Intermediate Hamiltonians for a regularized Yukawa well

In the continuum in three dimensions, H = −∇² + V(r) (ħ = 1, mass ½), with V(r) = −80(e^(−r) − e^(−3r))/r. Bound the lowest level E with ℓ = 0 and with ℓ = 1, by splitting off a solvable Coulomb Hamiltonian H₀ and projecting the rest on N functions. Errors, in brackets, are relative to the binding energy.

Bounds are rounded outwards (lower ones down, upper ones up), and the Sturmians' κ and Z in the safe direction. Errors come from the printed numbers.

Write H = H₀ + W with W > 0. By Cauchy–Schwarz, W ≥ Σ|i⟩(B⁻¹)ᵢⱼ⟨j| for any N functions, where Bᵢⱼ = ⟨i|1/W|j⟩. Bazley takes H₀'s lowest eigenstates, so the levels are bounded below by those of an N×N matrix, but capped at the first level of H₀ that is left out. Ritz's upper bound uses ⟨i|W|j⟩ in place of B⁻¹. Integrals and eigenvalues are enclosed in interval arithmetic, and errors are measured from the middle of a validated node count's interval. The tables give that matrix's lowest eigenvalue, the cap, and the resulting bounds.

For ℓ = 0, −71.373813 < E < −71.373812, and the next level is between −30.31 and −30.30. The base potential −33/r leaves W = (33 − 80e^(−r) + 80e^(−3r))/r. H₀'s levels begin −272.25, −68.0625 and −30.25, and its first two reduced radial functions are r e^(−33r/2) and (1 − 33r/4)r e^(−33r/4). In the first, ⟨1/W⟩ ≈ 0.00551457, whose inverse 181.338 replaces ⟨W⟩ = 355619/867 ≈ 410.172. For N = 2, with normalized functions, B ≈ [[0.00551457, −0.00587589], [−0.00587589, 0.102033]] and B⁻¹ ≈ [[193.192, 11.1256], [11.1256, 10.4415]].
N | matrix's lowest | cap | lower | Ritz | lower, next level
1 | −90.91 | −68.0625 | −91.0 (27%) | 138 (293%) | −68.1 (125%)
2 | −83.79 | −30.25 | −83.8 (17%) | −68.9 (3.5%) | −52.9 (75%)
3 | −81.73 | −1089/64 | −81.8 (15%) | −69.0 (3.3%) | −49.3 (63%)
4 | −81.11 | −10.89 | −81.2 (14%) | −69.1 (3.2%) | −47.6 (57%)
6 | −80.71 | −1089/196 | −80.8 (13%) | −69.1 (3.2%) | −46.4 (53%)

The deeper base −110/r, tuned for N = 6, has the levels −3025, −756.25 and −3025/9. In its lowest state, ⟨1/W⟩ ≈ 0.0002606748, whose inverse 3836.20 replaces ⟨W⟩ ≈ 5898.40. For N = 2, with normalized functions, B ≈ [[0.0002606748, −0.0001045639], [−0.0001045639, 0.001155538]] and B⁻¹ ≈ [[3980.69, 360.210], [360.210, 897.993]].
N | matrix's lowest | cap | lower | Ritz | lower, next level
1 | 811.2 | −756.25 | −757 (961%) | 2874 (4130%) | −757 (2400%)
2 | 5.23 | −3025/9 | −337 (372%) | 59 (183%) | −337 (1010%)
3 | −66.70 | −3025/16 | −190 (166%) | −60.8 (15%) | −190 (527%)
4 | −71.949 | −121 | −121.0 (70%) | −70.92 (0.64%) | −121.0 (299%)
6 | −71.974 | −3025/49 | −71.98 (0.85%) | −71.00 (0.52%) | −61.8 (104%)
The cap sets the lower bound on E at N = 1, 2, 3 and 4.

Bound Coulomb states are not complete, but the Sturmians Sₙ, which are r e^(−κr) times Laguerre polynomials orthonormal in the weight 1/r, are. With a base −Z/r, they make H₀ + κ² diagonal, with entries 2κ(n + 1) − Z for n = 0, 1, …. Projecting W on Sₙ/r then proves E ≥ −κ² if that diagonal plus B⁻¹ is positive, and no omitted entry is negative. Any Z ≥ 31 keeps W positive, and Z is taken about as large as the omitted entries allow. The Ritz column uses its own κ, at which −κ² is its result. For N = 1, κ = 8.499 and Z = 33.9 give the entries −16.902 and 0.096, and B⁻¹ ≈ 16.9032 lifts the first to 0.0012. For N = 2, κ = 8.4518 and Z = 50 give the entries −33.0964, −16.1928 and 0.7108. Then B ≈ [[0.02864733, −0.006263089], [−0.006263089, 0.03672475]], and the sum [[3.16279, 6.18369], [6.18369, 12.0914]] has determinant 0.0045.
N | κ | Z | lower | Sturmian Ritz | time
1 | 8.499 | 33.9 | −72.24 (1.2%) | −55.0 (23%) | 90 ms
2 | 8.4518 | 50 | −71.433 (0.083%) | −70.94 (0.61%) | 0.2 s
3 | 8.448386 | 67 | −71.3753 (0.0021%) | −71.302 (0.10%) | 0.3 s
4 | 8.4483119 | 84 | −71.37398 (0.00023%) | −71.37321 (0.00084%) | 0.4 s
From below, two Sturmians beat the best result with six bound states.

For ℓ = 1, −42.7018789 < E < −42.7018787, and the next level is between −16.62 and −16.61. With the base −33/r, H₀'s levels begin −68.0625, −30.25 and −1089/64, and its first two reduced radial functions are r²e^(−33r/4) and (1 − 11r/4)r²e^(−11r/2). In the first, ⟨1/W⟩ ≈ 0.0703293, whose inverse 14.2188 replaces ⟨W⟩ ≈ 44.4963. For N = 2, with normalized functions, B ≈ [[0.07032934, −0.04831099], [−0.04831099, 0.1656397]] and B⁻¹ ≈ [[17.7813, 5.18615], [5.18615, 7.54981]].
N | matrix's lowest | cap | lower | Ritz | lower, next level
1 | −53.84 | −30.25 | −53.9 (26%) | −23.5 (45%) | −30.3 (82%)
2 | −51.22 | −1089/64 | −51.3 (20%) | −38.5 (9.8%) | −21.8 (31%)
3 | −50.15 | −10.89 | −50.2 (18%) | −39.7 (7.0%) | −21.8 (31%)
4 | −49.65 | −7.5625 | −49.7 (16%) | −40.1 (6.1%) | −21.8 (31%)
6 | −49.21 | −1089/256 | −49.3 (15%) | −40.4 (5.4%) | −21.7 (31%)

The deeper base −100/r, tuned for N = 6, has the levels −625, −2500/9 and −625/4. In its lowest state, ⟨1/W⟩ ≈ 0.001174776, whose inverse 851.226 replaces ⟨W⟩ ≈ 1118.25. For N = 2, with normalized functions, B ≈ [[0.001174776, −0.0004860802], [−0.0004860802, 0.003356719]] and B⁻¹ ≈ [[905.479, 131.121], [131.121, 316.897]].
N | matrix's lowest | cap | lower | Ritz | lower, next level
1 | 226.2 | −2500/9 | −278 (551%) | 494 (1260%) | −278 (1570%)
2 | −18.40 | −625/4 | −157 (268%) | −2.3 (95%) | −157 (845%)
3 | −41.853 | −100 | −100.0 (134%) | −41.0 (4.0%) | −100.0 (502%)
4 | −42.70684 | −625/9 | −69.5 (63%) | −42.6947 (0.017%) | −69.5 (318%)
6 | −42.70705 | −625/16 | −42.7071 (0.012%) | −42.6965 (0.013%) | −39.1 (135%)
The cap sets the lower bound on E at N = 1, 2, 3 and 4.

With Sturmians, the entries are 2κ(n + 2) − Z. For N = 1, κ = 6.562 and Z = 39.3 give the entries −13.052 and 0.072, and B⁻¹ ≈ 13.0572 lifts the first to 0.0052. For N = 2, κ = 6.5362 and Z = 52 give the entries −25.8552, −12.7828 and 0.2896. Then B ≈ [[0.03778311, −0.005943491], [−0.005943491, 0.03868655]], and the sum [[1.26712, 4.16686], [4.16686, 13.7061]] has determinant 0.0046.
N | κ | Z | lower | Sturmian Ritz | time
1 | 6.562 | 39.3 | −43.06 (0.84%) | −38.9 (8.9%) | 80 ms
2 | 6.5362 | 52 | −42.722 (0.047%) | −42.39 (0.73%) | 0.2 s
3 | 6.53504 | 65 | −42.7068 (0.012%) | −42.678 (0.056%) | 0.3 s
4 | 6.534705 | 78 | −42.70237 (0.0012%) | −42.687 (0.035%) | 0.5 s
6 | 6.534668 | 104 | −42.7018859 (0.000017%) | −42.701820 (0.00014%) | 0.8 s
From below, three Sturmians beat the best result with six bound states.